Ground-state bootstrap of a Kerr oscillator with one- and four-photon driving

A bosonic mode a has, with no cut-off on the number of quanta,
  H = a†²a² + 0.25(a† + a) − 0.25(a†⁴ + a⁴).
Bound its lowest eigenvalue E₀ on both sides.

Bounds, including derived ones, are rounded outwards (lower ones down, upper ones up). Widths and growth factors come from the printed numbers, and keep two significant digits.

Means are taken in a ground state, averaged over complex conjugation, so they are real. The equation of motion is
  [a, H] = −a†³ + 2a†a² + 0.25
For y(m, n) = ⟨a†ᵐaⁿ⟩, stationarity is the recursion
  n y(m + 3, n − 1) + 2(m − n) y(m + 1, n + 1) − m y(m − 1, n + 3) + 1.5n(n − 1) y(m + 2, n − 2) + (m − n)(m + n − 1) y(m, n) − 1.5m(m − 1) y(m − 2, n + 2) − 0.25n y(m, n − 1) + 0.25m y(m − 1, n) + n(n − 2)(n − 1) y(m + 1, n − 3) − m(m − 2)(m − 1) y(m − 3, n + 1) + 0.25n(n − 3)(n − 2)(n − 1) y(m, n − 4) − 0.25m(m − 3)(m − 2)(m − 1) y(m − 4, n) = 0
Some of its first cases, as ⟨[O, H]⟩ = 0, are
  O = a: −⟨a³⟩ + 2⟨a†a²⟩ + 0.25 = 0
  O = a²: 2⟨a†a³⟩ − ⟨a²⟩ + 0.5⟨a⟩ = 0
  O = a†a²: ⟨a⁵⟩ − 2⟨a†a⁴⟩ + 2⟨a†²a³⟩ − 3⟨a³⟩ + 2⟨a†a²⟩ − 0.25⟨a²⟩ + 0.5⟨a†a⟩ = 0
  O = a³: 6⟨a†a⁴⟩ − 3⟨a†²a³⟩ + 6⟨a³⟩ − 9⟨a†a²⟩ + 0.75⟨a²⟩ − 6⟨a⟩ = 0
No operator lowers the ground energy, so ⟨O†[H, O]⟩ ≥ 0:
  O = a: ⟨a⁴⟩ − 2⟨a†²a²⟩ − 0.25⟨a⟩ ≥ 0
  O = a†: −⟨a⁴⟩ + 2⟨a†²a²⟩ + 4⟨a†a⟩ + 0.25⟨a⟩ ≥ 0
  O = a†a: 4⟨a⁴⟩ − 0.25⟨a⟩ ≥ 0
  O = a²: 2⟨a†a⁵⟩ − 4⟨a†³a³⟩ + 3⟨a⁴⟩ − 2⟨a†²a²⟩ − 0.5⟨a†a²⟩ ≥ 0
  O = a†²: −2⟨a†a⁵⟩ + 4⟨a†³a³⟩ − 7⟨a⁴⟩ + 26⟨a†²a²⟩ + 0.5⟨a†a²⟩ + 32⟨a†a⟩ + ⟨a⟩ + 4 ≥ 0

For a short certificate, H equals −0.81 + v†Gv, where the positive pivots of G's Gaussian elimination show that it is a sum of squares:
  v = (a², a†a, a†², a, a†, 1), G = [0.7757, 0.0276, −0.25, 0.135, 0.0287, −0.015; 0.0276, 0.141, −0.0276, −0.10482, −0.0246, −0.296; −0.25, −0.0276, 0.0833, −0.0287, −0.00558, 0.0447; 0.135, −0.10482, −0.0287, 0.11102, 0.0255, 0.231; 0.0287, −0.0246, −0.00558, 0.0255, 0.00678, 0.05476; −0.015, −0.296, 0.0447, 0.231, 0.05476, 0.63662], pivots ≈ 0.78, 0.14, 2.3×10⁻⁴, 0.0016, 7.2×10⁻⁴, 0.0093
So E₀ ≥ −0.81.

By themselves, squares O†O with O above degree 2 add nothing, since their leading terms can't cancel. They count in the rows that impose both ⟨O†O⟩ ≥ 0 and ⟨O†[H, O]⟩ ≥ 0. The table has the least and greatest ⟨H⟩ that the constraints allow, for all O up to a degree, from exactly checked semidefinite duals. The width between them is relative to 0.405, the best upper bound's gain over the best coherent state, whose energy is about −0.236.

constraints | free moments | lower | upper | width | seconds
squares only | 8 | −0.797 | none | — | 0.01
both, degree 2 | 9 | −0.797 | 0.237 | 2.6 | 0.02
both, degree 3 | 12 | −0.675 | −0.019 | 1.6 | 0.04
both, degree 4 | 15 | −0.64084 | −0.457 | 0.45 | 0.07
both, degree 5 | 18 | −0.640590710 | −0.6393 | 0.0032 | 0.1
both, degree 6 | 21 | −0.640590695 | −0.640590693 | 4.9×10⁻⁹ | 0.3

A trial state with 70 oscillator states gives E₀ ≤ −0.640590694. With constraints left out at degree 5, and a looser tolerance that alone can cost up to 5×10⁻⁹, each bound's distance from the opposite end of the best interval, [−0.640590695, −0.640590694], grows by the factor in brackets:

restriction | lower | upper
O above degree 2 only annihilates | −0.783 (×8.9×10⁶) | 0.166 (×620)
O above degree 2 has at most one creation operator | −0.738 (×6.1×10⁶) | 0.152 (×610)
⟨O†[H, O]⟩ ≥ 0 only to degree 4, stationarity kept | −0.640590721 (×1.7) | −0.628 (×9.8)
⟨O†O⟩ only to degree 4 | −0.6405958 (×320) | −0.575 (×51)

With ⟨H⟩ at most the trial state's energy, the constraints bound other means, beside uncertified values.

mean of | certified at degree 5 | an optimum with squares only
a†a | [0.93109, 0.93110] | 1.42
a†²a² | [0.60987, 0.60988] | 1.07
a† + a | [−1.30658, −1.30656] | −1.47
a†² + a² | [0.47856, 0.47857] | 0.37

The best coherent state, rounded to a = −0.6, gives E₀ ≤ −0.235. On the Fock states |0⟩, |1⟩, |2⟩, |4⟩, |5⟩,
  H = [0, 0.25, 0, −0.5√6, 0; 0.25, 0, 0.25√2, 0, −0.5√30; 0, 0.25√2, 2, 0, 0; −0.5√6, 0, 0, 12, 0.25√5; 0, −0.5√30, 0, 0.25√5, 20],
and the vector (−0.58, 1, −0.14, −0.06, 0.13) gives E₀ ≤ −0.562. The ratio ⟨a†²a²⟩/⟨a†a⟩² is in [0.7034, 0.7035], so the number distribution is narrower than Poisson's.